Magnetization steps of spins 3/2 on a ring of 8 with one edge capped

All 9 sites have spin s = 3/2. H = Σ J Sᵢ·Sⱼ over 10 bonds:
J = 4 on 1–2, 1–8, 2–3, 3–4, 4–5, 5–6, 6–7, 7–8
J = 3 on 1–9, 2–9
Bound the lowest energy E(S) of each total spin. With M the total Sᶻ, which M are provably the ground state's in H − hM?

Bounds on E(S) are rounded outwards (lower ones down, upper ones up), and the largest ε is rounded up. Gaps, steps and percentages come from the printed numbers.

The polarized state has E(27/2) = 8×9 + 2×6.75 = 85.5. A magnon Σ uᵢS⁻ᵢ lowers this by ε if εuᵢ = Σⱼ J sⱼ(uᵢ − uⱼ). Here Σⱼ J sⱼ is 16.5 on {1,2}, 12 on {3…8} and 9 on {9}, which leads to ε(ε⁴ − (99/2)ε³ + 819ε² − 5076ε + 8748)(ε⁴ − (129/2)ε³ + 1413ε² − 11772ε + 27540) = 0. The largest ε is the top root of ε⁴ − (129/2)ε³ + 1413ε² − 11772ε + 27540, just under 26.0166. With each spin split into 2s spins 1/2, magnons are bosons whose hard cores and SᶻSᶻ repulsion (J > 0) only raise the energy, so E(27/2 − k) ≥ 85.5 − 26.0166k, and ε is the saturation field.

For S = 5/2, split H − 0.7M into solvable pieces, whose minima add up to a lower bound. S(A) sums the spins on the sites A, and a ⊗ b → c gives the sizes of two spins and of their sum. M′ is a piece's own M:
  0.7 S₁·S₈ − 0.7M′ is least at 3/2 ⊗ 3/2 → 0: 0.7×(−3.75) − 0.7×0 = −2.625; likewise S₂·S₃
  0.8 S₄·S₅ − 0.7M′ is least at 3/2 ⊗ 3/2 → 0: 0.8×(−3.75) − 0.7×0 = −3; likewise S₆·S₇
  0.5 S₁·S(2,8) is least at 3/2 ⊗ 3 → 3/2: 0.5×(−6) = −3; likewise S₂·S(1,3)
  2.8 S₃·S(2,4) is least at 3/2 ⊗ 3 → 3/2: 2.8×(−6) = −16.8; likewise S₈·S(1,7)
  1.2 S₄·S(3,5) is least at 3/2 ⊗ 3 → 3/2: 1.2×(−6) = −7.2; likewise S₇·S(6,8)
  2 S₅·S(4,6) is least at 3/2 ⊗ 3 → 3/2: 2×(−6) = −12; likewise S₆·S(5,7)
  1.5 S(1,2,9)² is least at spin 1/2: 1.5×0.75 = 1.125
Bonds in several pieces get their full J: 3 + 2×0.5 = 4 on 1–2; 2.8 + 0.7 + 0.5 = 4 on 1–8; 2.8 + 1.2 = 4 on 3–4; 2 + 1.2 + 0.8 = 4 on 4–5; 2×2 = 4 on 5–6 (and bonds equivalent by symmetry). The pieces' fields total 0.7 on 1…8; 0 on 9. The field missing on single spins costs at most 0.7×(3/2) = 1.05. Subtract the squares' s(s+1) terms, 16.875. The sum is −2×2.625 − 2×3 − 2×3 − 2×16.8 − 2×7.2 − 2×12 + 1.125 − 1.05 − 16.875 = −106.05, so at M = S, E(S) ≥ −106.05 + 0.7S.

A moment bound minimizes ⟨H⟩ requiring only ⟨O†O⟩ ≥ 0 for spin polynomials O of a given degree (at degree 3, scalars and vectors on connected sites), and that S² acts as S(S+1) in the moments used. From degree 2 it also uses two facts about a sector's lowest state: ⟨[H, Sᵢ·Sⱼ×Sₖ]⟩ = 0, and ⟨[O, [H, O]]⟩ ≥ 0 for O = Σ c Sᵢ·Sⱼ. At S = 5/2 the sizes are 20 (<0.1 s), 366 (0.2 s) and 934 (0.8 s) moments. Certified bounds on E(S), with the pieces retuned for each S:
S | multiplets | magnons ≥ | pieces ≥ | degree 1 ≥ | degree 2 ≥ | degree 3 ≥ | trial ≤
25/2 | 8 | 59.48 | 57.00 | 16.55 | 58.84 | 59.48 | 59.49
23/2 | 36 | 33.46 | 32.50 | −6.20 | 34.52 | 35.54 | 35.76
21/2 | 120 | 7.45 | 8.50 | −26.94 | 12.28 | 13.41 | 13.76
19/2 | 321 | −18.57 | −15.50 | −45.67 | −7.92 | −6.73 | −6.30
17/2 | 720 | −44.59 | −35.50 | −62.39 | −26.07 | −24.88 | −24.40
15/2 | 1392 | −70.60 | −51.96 | −77.11 | −42.18 | −41.04 | −40.53
13/2 | 2352 | −96.62 | −68.00 | −89.82 | −56.23 | −55.17 | −54.66
11/2 | 3501 | −122.64 | −83.75 | −100.53 | −68.21 | −67.24 | −66.74
9/2 | 4600 | −148.65 | −95.50 | −109.24 | −78.09 | −77.23 | −76.74
7/2 | 5300 | −174.67 | −103.50 | −115.92 | −85.85 | −85.08 | −84.61
5/2 | 5256 | −200.69 | −104.25 | −120.57 | −91.46 | −90.76 | −90.31
3/2 | 4269 | −226.70 | −105.00 | −123.15 | −94.83 | −94.15 | −93.78
1/2 | 2400 | −252.72 | −105.00 | −123.55 | −95.39 | −94.90 | −94.65

Relative to the spectrum's width, about 85.5 + 94.65 = 180.15, the worst gaps to the trial energies are 88% for magnons (at S = 1/2), 10% for pieces (at S = 7/2), 24% for degree 1 (at S = 25/2), 0.93% for degree 2 (at S = 17/2) and 0.28% for degree 3 (at S = 13/2).

M = S is lowest wherever its trial energy − hS is below the lower bound − hS′ of every other spin S′. That proves these steps below saturation:
  M = 1/2 between h = 0 and −94.15 + 94.65 = 0.5
  M = 3/2 between h = −93.78 + 94.9 = 1.12 and −90.76 + 93.78 = 3.02
  M = 5/2 between h = −90.31 + 94.15 = 3.84 and −85.08 + 90.31 = 5.23
  M = 7/2 between h = −84.61 + 90.76 = 6.15 and −77.23 + 84.61 = 7.38
  M = 9/2 between h = −76.74 + 85.08 = 8.34 and −67.24 + 76.74 = 9.5
  M = 11/2 between h = −66.74 + 77.23 = 10.49 and −55.17 + 66.74 = 11.57
  M = 13/2 between h = −54.66 + 67.24 = 12.58 and −41.04 + 54.66 = 13.62
  M = 15/2 between h = −40.53 + 55.17 = 14.64 and −24.88 + 40.53 = 15.65
  M = 17/2 between h = −24.4 + 41.04 = 16.64 and −6.73 + 24.4 = 17.67
  M = 19/2 between h = −6.3 + 24.88 = 18.58 and 13.41 + 6.3 = 19.71
  M = 21/2 between h = 13.76 + 6.73 = 20.49 and 35.54 − 13.76 = 21.78
  M = 23/2 between h = 35.76 − 13.41 = 22.35 and 59.48 − 35.76 = 23.72
  M = 25/2 between h = 59.49 − 35.54 = 23.95 and 85.5 − 59.49 = 26.01
The widest of these, at 25/27 of the full M, spans 7.9% of the saturation field.